Diamagnetism and the Landau bound combined

A particle in the plane has H = Π² + V, where Π = p − A and ħ = 2m = 1. The field curl A is B = 8, and V = 2r. Enclose its lowest energy E₀ over all angular momenta.

Bounds are rounded outwards (lower ones down, upper ones up). Gaps and percentages come from the rounded numbers as printed.

As [Π₁, Π₂] = iB, Π² − B is a square. By the diamagnetic inequality also Π² ≥ div W − W² for any radial field W, with div W = W′ + W/r. Mixing them in shares θ and 1 − θ gives H ≥ U = V + θB + (1 − θ)(div W − W²).

θ = 1 has U = 2r + 8, and so E₀ ≥ 8.

θ = 0 with W = 1 has
  U = 2r + (1/r − 1) = 2r − 1 + 1/r
  r(U − 9/5) = 2r² − 14r/5 + 1 = 2(r − 7/10)² + 1/50 ≥ 0
so E₀ ≥ 9/5 = 1.8.

θ = 9/10 with W = 2 has
  U = 2r + (9/10)·8 + (1/10)(2/r − 4) = 2r + 34/5 + 1/(5r)
  r(U − 161/20) = 2r² − 5r/4 + 1/5 = 2(r − 5/16)² + 3/640 ≥ 0
so E₀ ≥ 161/20 = 8.05.

Upper bound. Take A azimuthal, of size 4r. Radial states see the potential 16r² + 2r. The state ψ = e^(−a²r²/2) has ⟨rⁿ⁺²⟩/⟨rⁿ⟩ = (n + 2)/(2a²) and ⟨r⟩ = √π/(2a), and kinetic energy a². So ⟨H⟩ = a² + 16/a² + √π/a, which has a minimum near a = 2.05, and a = 2 gives E₀ ≤ 4 + 4 + √π/2 = 8 + √π/2 < 8.887.

So 8.050 ≤ E₀ ≤ 8.887, a gap of 10% of ⟨Π²⟩ (8.01). Numerically (uncertified) E₀ ≈ 8.8738. On the same scale the lower bounds 8.000, 1.800 and 8.050 miss it by 11%, 88% and 10%, and the upper by 0.16%.